Density-matrix bounds for doublet CuN⁺ as its bond stretches, (11e, 8o)

The bond length is set to r = 1.5, 1.81, 2.2, 2.6, 3.1, 3.6 and 4.5 Å. At each point H is the Coulomb Hamiltonian of 11 electrons in the 8 natural orbitals of a ²A₂ CASSCF/cc-pVDZ solution, with 12 inner orbitals (7 a₁, 1 a₂, 2 b₁, 2 b₂) kept full. The orbitals are instead those of ²B₁ at 1.5 Å. This finite model is defined by its integrals in double precision, and its lower bounds say nothing about the continuum.

Orbitals at 1.81 Å (C2v labels; main atomic weights):
1 (a₁): N 2sσ
2 (b₁), 3 (b₂): Cu 3dπ
4 (a₁): σ; N 2p 62%, Cu 4s 18%
5 (a₁): σ on Cu; Cu 3d 77%, Cu 4s 17%
6 (b₁), 7 (b₂): N 2pπ
8 (a₁): σ*; Cu 4s 53%, N 2p 33%

E(r) is H's lowest doublet eigenvalue, in millihartree (mEh) from −1692.898 hartree. The correlation energy will mean its depth below Φ, the high-spin determinant of these orbitals with most weight in that state (or the lowest, where none has any). How do the lower bounds hold up along this path, and what do they prove about its shape?

Energy bounds are rounded outwards (lower ones down, upper ones up). The gaps and percentages that follow come from the printed numbers, and are rounded up where marked ≤.

⟨H⟩ is linear in the one- and two-electron density matrices (the moments), so its minimum under conditions that every state obeys is a lower bound, here certified in interval arithmetic. The minimizing moments are called the optimum. With annihilators a, occupations n = a†a and their total N, ⟨B†B⟩ ≥ 0 for any linear combination B of monomials aa (D), a†a† (Q) or a†a (G). For aaa (T1) or a†aa (T2), the three-electron terms cancel in ⟨B†B + BB†⟩ ≥ 0. With S_z = S = 1/2, the sum rules are ⟨X(N↑ − 6)⟩ = ⟨X(N↓ − 5)⟩ = ⟨XS₊⟩ = 0 for X = 1 or a†a.

Full CI gives the trial state Ψ, which is numerically exact, so the gaps below are the lower bounds' own slack.
r | state | natural occupations | weight of Φ | correlation energy | E ≤
1.5 Å | ²B₁ | 1.99 1.98 1.97 1.96 1.85 1.03 0.16 0.05 | 0.88 | 150 | −120.935
1.81 Å | ²A₂ | 2.00 1.99 1.99 1.78 1.01 1.01 1.01 0.20 | < 0.01 | 175 | −175.204
2.2 Å | ²A₂ | 2.00 2.00 2.00 1.60 1.00 1.00 1.00 0.40 | < 0.01 | 202 | −189.749
2.6 Å | ²A₂ | 2.00 2.00 2.00 1.42 1.00 1.00 1.00 0.58 | < 0.01 | 232 | −184.408
3.1 Å | ²A₂ | 2.00 2.00 2.00 1.24 1.00 1.00 1.00 0.76 | < 0.01 | 253 | −177.671
3.6 Å | ²A₂ | 2.00 2.00 2.00 1.13 1.00 1.00 1.00 0.87 | < 0.01 | 249 | −174.535
4.5 Å | ²A₂ | 2.00 2.00 2.00 1.03 1.00 1.00 1.00 0.97 | < 0.01 | 246 | −172.654
At 1.81 Å, 2.2 Å, 2.6 Å, 3.1 Å, 3.6 Å and 4.5 Å, Φ is a poor reference. It may lie well above the Hartree–Fock determinant, which would make the relative gaps there look smaller.

Lower bounds, with each gap as a share of the correlation energy:
r | DQ | DQG | DQG+T1 | DQG+T1+T2
1.5 Å | −853 (488%) | −135.20 (9.5%) | −132.11 (7.5%) | −122.011 (0.72%)
1.81 Å | −1181 (575%) | −192.38 (9.8%) | −185.83 (6.1%) | −176.447 (0.71%)
2.2 Å | −1368 (583%) | −196.93 (3.6%) | −192.27 (1.2%) | −189.870 (0.060%)
2.6 Å | −1480 (558%) | −188.17 (1.6%) | −185.238 (0.36%) | −184.430 (0.0095%)
3.1 Å | −1563 (548%) | −179.150 (0.58%) | −177.922 (0.099%) | −177.676 (0.0020%)
3.6 Å | −1628 (584%) | −175.077 (0.22%) | −174.618 (0.033%) | −174.538 (0.0012%)
4.5 Å | −1671 (609%) | −173.117 (0.19%) | −172.824 (0.069%) | −172.655 (≤ 0.00041%)
mean seconds | 0.3 | 0.6 | 1.0 | 8.0

Next is the DQG optimum, uncertified. An eigenvalue is the least value of a condition's mean square over B with coefficients of norm 1 (– if above −10⁻⁵). At 1.81 Å, 2.2 Å and 2.6 Å another doublet is so close that the optimum may resemble a mixture of states.
r | DQG gap | largest difference from Ψ's occupations | T1 eigenvalue | T2 eigenvalue | gap closed by T1
1.5 Å | 14.265 | 0.049 | −0.012 | −0.018 | 22%
1.81 Å | 17.176 | 0.31 | −0.037 | −0.046 | 38%
2.2 Å | 7.181 | 0.076 | −0.033 | −0.059 | 65%
2.6 Å | 3.762 | 0.051 | −0.038 | −0.065 | 78%
3.1 Å | 1.479 | 0.048 | −0.046 | −0.076 | 83%
3.6 Å | 0.542 | 0.032 | −0.054 | −0.093 | 85%
4.5 Å | 0.463 | 0.021 | −0.048 | −0.084 | 63%

At 1.81 Å, where the DQG gap is largest in mEh, Ψ has the leading weights |22221110⟩ 0.844, |22211111⟩ 0.082, |22201112⟩ 0.055 (digits are occupations of that point's natural orbitals, in order). The DQG optimum violates T1, for example on orbitals 4 [σ], 5 [σ on Cu] and 8 [σ*]. Take B₁ = a₈↓a₅↓a₄↑ and B₂ = a₈↓a₅↑a₄↓ (braces are anticommutators).
rounded mean of | Ψ | DQG
{B₁†, B₁} = n₄↑n₅↓n₈↓ + (1−n₄↑)(1−n₅↓)(1−n₈↓) = 1 − n₄↑ − n₅↓ − n₈↓ + n₄↑n₅↓ + n₄↑n₈↓ + n₅↓n₈↓ | 0.014 | −0.001
{B₂†, B₂} = n₄↓n₅↑n₈↓ + (1−n₄↓)(1−n₅↑)(1−n₈↓) | 0.048 | −0.005
{B₁†, B₂} = [n₈↓ + (1−n₈↓)]a†₄↑a†₅↓a₅↑a₄↓ = a†₄↑a†₅↓a₅↑a₄↓ | −0.019 | −0.023
The last column's −0.005 for B₂ is already impossible, and the cross term makes it worse. For B = B₁ + B₂, ⟨B†B + BB†⟩ = −0.001 − 0.005 − 2×0.023 = −0.052, against 0.024 in Ψ. Alone, this 2×2 block gives E ≥ −191.97, closing 2.4% of the gap.

That optimum also violates T2, for example on orbitals 2, 3 [Cu 3dπ] and 6, 7 [N 2pπ]. Take B₁ = a†₂↓a₇↑a₃↓ and B₂ = a†₆↓a₇↓a₇↑.
rounded mean of | Ψ | DQG
{B₁†, B₁} = (1−n₂↓)n₃↓n₇↑ + n₂↓(1−n₃↓)(1−n₇↑) = n₂↓ − n₂↓n₃↓ − n₂↓n₇↑ + n₃↓n₇↑ | 0.004 | 0.057
{B₂†, B₂} = (1−n₆↓)n₇↑n₇↓ + n₆↓(1−n₇↑)(1−n₇↓) | 0.005 | 0.003
{B₁†, B₂} = −[n₇↑ + (1−n₇↑)]a†₃↓a†₆↓a₇↓a₂↓ = −a†₃↓a†₆↓a₇↓a₂↓ | −0.004 | −0.036
In the last column the cross term's size exceeds the Cauchy–Schwarz limit √(0.057×0.003) = 0.013. For B = B₁ + 2B₂, ⟨B†B + BB†⟩ = 0.057 + 4×0.003 − 4×0.036 = −0.075, against 0.008 in Ψ. Alone, this 2×2 block gives E ≥ −192.26, closing 0.7% of the gap.

At 4.5 Å, Ψ has the leading weights |22221110⟩ 0.3508, |22211111⟩ 0.3325, |22201112⟩ 0.3167. The DQG optimum violates T1, for example on orbitals 4 [σ], 5 [Cu 3dσ] and 8 [σ*]. Take B₁ = a₈↓a₈↑a₅↑ and B₂ = a₈↑a₅↑a₄↓.
rounded mean of | Ψ | DQG
{B₁†, B₁} = n₅↑n₈↑n₈↓ + (1−n₅↑)(1−n₈↑)(1−n₈↓) = 1 − n₅↑ − n₈↑ − n₈↓ + n₅↑n₈↑ + n₅↑n₈↓ + n₈↑n₈↓ | 0.339 | 0.392
{B₂†, B₂} = n₄↓n₅↑n₈↑ + (1−n₄↓)(1−n₅↑)(1−n₈↑) | 0.055 | 0.040
{B₁†, B₂} = [n₅↑n₈↑ − (1−n₅↑)(1−n₈↑)]a†₈↓a₄↓ = −(1 − n₅↑ − n₈↑)a†₈↓a₄↓ | −0.114 | −0.148
In the last column the cross term's size exceeds the Cauchy–Schwarz limit √(0.392×0.040) = 0.125. For B = B₁ + 3B₂, ⟨B†B + BB†⟩ = 0.392 + 9×0.040 − 6×0.148 = −0.136, against 0.150 in Ψ. Alone, this 2×2 block gains next to nothing.

One point's lower bound and another's upper bound enclose E(4.5 Å) − E(2.2 Å), which the trial energies put at 17.095.
conditions | at least | at most | width over that
DQG | −173.117 − (−189.749) = 16.632 | −172.654 − (−196.93) = 24.276 | 45%
DQG+T1 | −172.824 − (−189.749) = 16.925 | −172.654 − (−192.27) = 19.616 | 16%
DQG+T1+T2 | −172.655 − (−189.749) = 17.094 | −172.654 − (−189.870) = 17.216 | 0.71%
DQG+T1 proves that 2.2 Å is the lowest of these points in this orbital space, whereas DQG cannot rule out 1.81 Å. That order need not hold for the real molecule.